Branching on symmetry in a 2-RDM bound: 7 electrons in 5 orbitals of nitrogen dioxide with its N–O3 bond stretched to 1.85 Å

Nitrogen dioxide (NO₂, SMILES O=N[O], with its heavy atoms numbered from the left), with its N–O3 bond stretched from 1.18 to 1.85 Å. It lies in the xy plane. Bond lengths in Å: O1–N 1.18. We keep 7 electrons in 5 localized ROHF/cc-pVDZ orbitals of the doublet, and freeze the other 16. Filled in the mean field: 1 = sp(N), 2 = π(O1–N), 3 = πz(O1–N). Half filled: 4 = π*(O1–N). Empty: 5 = πz*(O1–N).

H = Σ h_pq E_pq + ½ Σ (pq|rs)(E_pq E_rs − δ_qr E_ps), where E_pq = a_p†a_q + b_p†b_q, and a and b annihilate up and down electrons. Our bounds are for this finite model, defined by these rounded integrals, with h_pq = h_qp, (pq|rs) = (qp|rs) = (rs|pq) and all others zero. All energies are in millihartree.
h11 = −3782, h22 = −3719, h33 = −3708, h44 = −3310, h55 = −3480, h12 = 1, h14 = −93, h24 = 65, h35 = 73
(11|11) = 750, (11|22) = 413, (11|33) = 426, (11|44) = 550, (11|55) = 565, (22|22) = 637, (22|33) = 573, (22|44) = 513, (22|55) = 528, (33|33) = 612, (33|44) = 482, (33|55) = 566, (44|44) = 545, (44|55) = 530, (55|55) = 618
(12|12) = 26, (13|13) = 30, (14|14) = 87, (15|15) = 80, (23|23) = 25, (24|24) = 149, (25|25) = 16, (34|34) = 14, (35|35) = 176, (45|45) = 23
(11|12) = 5, (11|14) = 15, (11|24) = −140, (11|35) = −155, (22|12) = −5, (22|14) = 13, (22|24) = 93, (22|35) = 80, (33|12) = −3, (33|14) = 13, (33|24) = 63, (33|35) = 74, (44|12) = −10, (44|14) = 31, (44|24) = −44, (44|35) = −41, (55|12) = −3, (55|14) = 22, (55|24) = −21, (55|35) = −37
(12|14) = −46, (12|24) = 2, (12|35) = −1, (13|15) = −48, (13|23) = −1, (13|25) = 1, (13|34) = 3, (13|45) = −5, (14|24) = −14, (14|35) = −9, (15|23) = 1, (15|25) = −3, (15|34) = −5, (15|45) = 9, (23|25) = 8, (23|34) = 5, (23|45) = 18, (24|35) = 132, (25|34) = 15, (25|45) = −4, (34|45) = −5

We want a narrow window on the energy E of the lowest doublet. Does symmetry help more than further positivity conditions? The variational 2-RDM (two-electron reduced density matrix) lower bound, or bootstrap, is a semidefinite program. Its unknowns are the one- and two-body moments (expectation values), and it minimizes ⟨H⟩ under conditions that the true state meets. The moments that it finds, the minimizer, need not be those of any state. They can be taken real, and averaged over spin rotations and the changes of orbitals' signs that leave H unchanged. For an open shell, averaging over rotations makes the program smaller but the bound weaker. We start with the sum rules ⟨N⟩ = 7, ⟨E_pq N⟩ = 7⟨E_pq⟩ and ⟨S²⟩ = ¾, and with ⟨O†O⟩ ≥ 0 for every O that removes two electrons (the P condition), adds two (Q) or moves one (G). Our plan from the start is to branch on a symmetry. In the first step we compare that with some cheap conditions, and then we set a target for the gap. At each later step we try further conditions, going on to larger ones, up to a limit, if none gains much. We shortlist them by their results, and from that list keep the cheapest that meets the target, or else the cheapest that gains at least nine tenths as much as the best.

For orbital 1, say, n1 = E11, m1 = 2 − n1, q1 = n1 − 1, S1 is its spin, and z1, s1 and d1 project on zero, single and double occupation. A configuration lists the number of electrons in each orbital. The upper bound comes from a trial state, here the lowest doublet eigenvector, at −15468.415. Its main configurations, with their weights rounded down, are 22210 93.5%, 22012 2.8%, 21121 2.5%, 02212 0.30%, 22111 0.24%, 21022 0.21%. Numbers are computed in floating point unless they are called proved. Proved bounds are rounded outwards. Unproved energies and gains can be off by 1 in their last digit, as we round them so that they add up. Working uses the printed numbers, an expectation value given without working uses the unrounded moments, and a 0 may be a small number rounded.

Step 1. P, Q and G give −15472.428, which leaves a gap of 4.013. We show a few of the moments, rounded, in units of 10⁻⁴. We mostly pick ones that differ a lot from the trial state's, or that a test below depends on.
moment | meaning | trial state | minimizer
n5 | electrons in πz*(O1–N) | 981 | 1207
q4 | excess electrons in π*(O1–N) | 290 | 211
S2·S3 | spin correlation of π(O1–N) and πz(O1–N) | −48 | −137
S3·S4 | spin correlation of πz(O1–N) and π*(O1–N) | −18 | 38
E42 | an electron from π(O1–N) to π*(O1–N) | −184 | −171
E54² | a pair from π*(O1–N) to πz*(O1–N) | −6 | −294
E52E43 | electrons from π(O1–N) to πz*(O1–N) and from πz(O1–N) to π*(O1–N) | 665 | 233
Against the trial state, the minimizer changes the terms of H that move no electrons by +6.47. Among the others, it saves most on moving two electrons from π(O1–N) and πz(O1–N) to π*(O1–N) and πz*(O1–N) (−6.29).

To find the numbered tests, we scan thousands of simple inequalities at the minimizer, and pick a few that it breaks, favouring short ones with a large estimated gain.

(1) An orbital that is empty or doubly occupied acts as a spin ½ (Anderson's pseudospin), which adding a pair flips. W = ¼[(n4 − 1)(n5 − 1) − (E45² + E54²)] is a product of the pseudospins of π*(O1–N) and πz*(O1–N). It is ¼ or −¾ if neither is singly occupied, and otherwise 0. So W ≤ ¼(1 − s4).
⟨¼(1 − s4) − W⟩ = ⟨¼ + ¼ q4 − ¼ s4 − ¼ q4n5 + ½ E54²⟩ = 2500 + ¼(211) − ¼(9668) − ¼(293) + ½(−294) = −84.5, which is impossible. The trial state gives 68.

Erdahl's T1 condition is ⟨O†O + OO†⟩ ≥ 0 for any sum O of products of three annihilators. The three-body terms cancel. T2 is like T1, but for products of a creator followed by two annihilators. Three sets in braces give the orbitals for each of O's three factors. Doublet or quartet limits O to that spin. We can ask that a few orbitals have a positive reduced density matrix, with only the electron numbers and spins that the other orbitals can complete. Its higher moments are new unknowns, shared with any other condition on those orbitals.
A condition's cost is its number of Lagrange multipliers: one for an equation or inequality, and r(r + 1)/2 for each spin block with r rows, which makes 1000 for P, Q and G. Its least eigenvalue is that of its matrix at the current minimizer, in the moments' units, with a row for each distinct product of operators. Its gain is the rise in the bound when we add it and solve again. A density matrix has a row for each allowed state. Higher moments are chosen to make the least eigenvalue as large as possible, even where kept conditions share them.
To search for good orbitals for a type of condition, we estimate the gains of many choices, solve with up to three of the most promising, and list the best. Other candidates may just take the orbitals of a numbered test. In all we solve with 9 conditions, and list 5.
condition | cost | least eigenvalue | gain
density matrix of {4,5} | 14 | −45 | 0.155
(1) for every choice of orbitals | 20 | – | 0.152
quartet T2 on {2,3,4}†{2,5}{3,5} | 45 | −31 | 0.311
T2 on {2,4,5}†{3}{2,5} | 99 | −37 | 0.373
T1 on {3,4}{4,5}{2,4,5} | 101 | −123 | 0.316

Now consider symmetry. Every term of H changes the number of electrons in {3,5} by an even amount, so an eigenstate can be taken to have a definite parity there, which is that of the number of singly occupied orbitals.
{3,5} is even in the trial state, which requires s3 − s5 = 0. The minimizer has ⟨s3 − s5⟩ = 355 − 373 = −18, which shows that it mixes in the other parity.

We can add the density matrix of such a set with both parities, or branch: solve once with only its even states and once with only its odd ones, and take the lower of the two bounds.
orbitals | both parities | even | odd | gain
{3,5} | −15472.394 | −15471.319 | −15440.113 | 1.109
As planned, we branch on {3,5}, which gains more than the best of the conditions above, though we put a low cap on their cost. The density matrix with both parities already gives 0.034 of that gain. Adding all of T1 instead would gain 0.980 at a cost of 875. The odd branch is already above the trial state, so only the even one needs more work, and its gap is 2.904. We set a target of 0.4. From now on, a density matrix keeps only the states that can occur in that branch.

Step 2.
moment | meaning | trial state | minimizer
d5 | πz*(O1–N) doubly occupied | 350 | 391
z3 | πz(O1–N) empty | 311 | 343
S3·S4 | spin correlation of πz(O1–N) and π*(O1–N) | −18 | 88
S4·S5 | spin correlation of π*(O1–N) and πz*(O1–N) | 4 | −48
E52E43 | electrons from π(O1–N) to πz*(O1–N) and from πz(O1–N) to π*(O1–N) | 665 | 436

The negative eigenvalues of the whole T1 matrix, over spin orbitals, add up to −435 in those units, with most weight on products of the orbitals 345 (33%), 355 (24%), 255 (13%) and 344 (12%). Those of T2 add up to −2311, led by 3†34 (10%), 3†35 (10%), 5†35 (9%) and 4†35 (8%).

(2) While π*(O1–N) holds one electron, the other orbitals have spin 0 or 1, to make ½ in all. Then S4·S = ½(S² + S4² − (S − S4)²) is ¾ or −¼. So S4·S ≤ ¾ s4.
⟨S4·S⟩ = ⟨¾ s4 + S1·S4 + S2·S4 + S3·S4 + S4·S5⟩ = ¾(9651) + 7 + (−13) + 88 + (−48) ≈ 7272
⟨¾ s4 − S4·S⟩ = ¾(9651) − 7272 ≈ −34, which is impossible. The trial state gives 14.1. Mixing in 34/48.1 ≈ 71% of the trial state would repair it, so alone it can close at most that much of the gap.

(3) An odd number of electrons in π(O1–N) leaves a net spin. With Y = m2 − 1 and T = S2 + 2 S3 + 2 S5, Y + 2Tz is odd, so its square is at least 1, and averaging over rotations gives 3Y² + 4T² ≥ 3.
⟨Y²⟩ = ⟨1 − m2 + 2 z2⟩ = 10000 − 338 + 2(9) = 9680
⟨T²⟩ = ⟨¾ s2 + 3 s3 + 3 s5 + 4 S2·S3 + 4 S2·S5 + 8 S3·S5⟩ = ¾(321) + 3(270) + 3(270) + 4(−97) + 4(65) + 8(−195) ≈ 173
⟨3Y² + 4T² − 3⟩ = 3(9680) + 4(173) − 30000 = −268, which is impossible. The trial state gives 641. So alone it can close at most 268/909 ≈ 29% of the gap.

(4) W = 2 S3·S5 + S2·S3 vanishes unless πz(O1–N) has an unpaired electron. If only orbital 5 has one too, W ≥ −3/2, and if only 2 has, W ≥ −¾. If both have, W is ¾ in the quartet and −¾ ± ½√3 in the doublets. So, rounding down, W ≥ −(13/8) s3.
⟨(13/8) s3 + 2 S3·S5 + S2·S3⟩ = (13/8)(270) + 2(−195) + (−97) ≈ −48, which is impossible. The trial state gives 37. So alone it can close at most 48/85 ≈ 56% of the gap.

T2′ extends T2 by letting each of its two squares add its own single annihilators, on any of the same orbitals, to O. Braces limit O to some orbitals.
We solve with 21 conditions, and list 12. From a long list like this one we also drop some at random, but never the best of all.
condition | cost | least eigenvalue | gain
(2) alone | 1 | – | 0.220
(3) alone | 1 | – | 0.065
(4) alone | 1 | – | 0.193
(2) for every choice of orbitals | 5 | – | 0.276
T1 on {4}{3,5}{3,5} | 11 | −68 | 0.307
quartet T2 on {3,5}†{2,5}{3,5} | 21 | −17 | 0.229
T2 on {3,5}†{4}{3,5} | 46 | −117 | 0.628
quartet T2 on {2,3,4,5}†{2,5}{3,5} | 78 | −23 | 0.311
T2′ on {4,5} | 81 | −28 | 0.043
density matrix of {2,3,4,5} | 82 | −55 | 2.454
T2 on {2,4,5}†{3}{2,5} | 99 | −33 | 0.177
T1 on {2,3,4,5} | 220 | −81 | 0.446
We keep the density matrix of {2,3,4,5}, and the gap falls to 0.450.

Step 3.
moment | meaning | trial state | minimizer
z1 | sp(N) empty | 34 | 39
m1m2 | holes in sp(N) times holes in π(O1–N) | 6 | 23
m1q4 | holes in sp(N) times excess electrons in π*(O1–N) | 7 | 27
S1·S4 | spin correlation of sp(N) and π*(O1–N) | 0 | 5
E51² | a pair from sp(N) to πz*(O1–N) | −1084 | −1178

The negative eigenvalues of T1 add up to −14, led by 155 (42%), 255 (25%), 355 (23%) and 135 (5%). Those of T2 add up to −264, led by 3†15 (8%), 1†14 (8%), 1†15 (7%) and 3†25 (5%).

(5) The spin of π*(O1–N) can couple to sp(N) only while that holds one electron, and S1·S4 is −¾ in a singlet and ¼ in a triplet. So S1·S4 ≤ ¼ s1.
⟨¼ s1 − S1·S4⟩ = ¼(5) − 5 = −3.75, which is impossible. The trial state gives 1.4. So alone it can close at most 3.75/5.15 ≈ 73% of the gap.

We solve with 12 conditions, and list 7.
condition | cost | least eigenvalue | gain
(5) alone | 1 | – | 0.014
T2 on {3,5}†{4}{3,5} | 46 | 6.6 | 0.000
T2 on {1}†{1,4,5}{1,4,5} | 51 | −6.3 | 0.022
quartet T2 on {1,2,4}†{1,3,5}{2,3,5} | 171 | −0.55 | 0.002
T1 on {1,2,3,4} | 220 | 141 | 0.000
T2 on {1,2,5}†{4,5}{1,3,4} | 681 | −6.8 | 0.046
all of T1 | 875 | −5.4 | 0.051
The last addition has cut the gain of T2 on {3,5}†{4}{3,5} from 0.628 to 0.000. We keep all of T1, and the gap falls to 0.399.

That meets the target. Without branching, the same additions and the density matrix of {3,5} with both parities would leave 0.500. For comparison, the even branch would leave 2.294 with all of T1 at a cost of 875, or 0.126 with all of T2′ at a cost of 10455.

For the member of the multiplet with Sz = S, which S₊ annihilates, instead of the average over rotations, P, Q and G alone would cost 2795 and leave an energy gap of 1.411.

For the conditions that we kept, the Lagrange multipliers write H as a constant plus terms with nonnegative expectation values (a sum-of-squares certificate, too long to print). Rounding them and the trial state, checking in exact arithmetic and rounding the result outwards proves that the odd branch is at least −15440.114, and that −15468.815 ≤ E ≤ −15468.415.
Evaluating the certificate in the trial state shows where the remaining gap is, rounded so as to add up: 0.239 in Q, 0.038 in G, 0.045 in the density matrix of {2,3,4,5} and 0.077 in all of T1. The other conditions have under 0.001 each.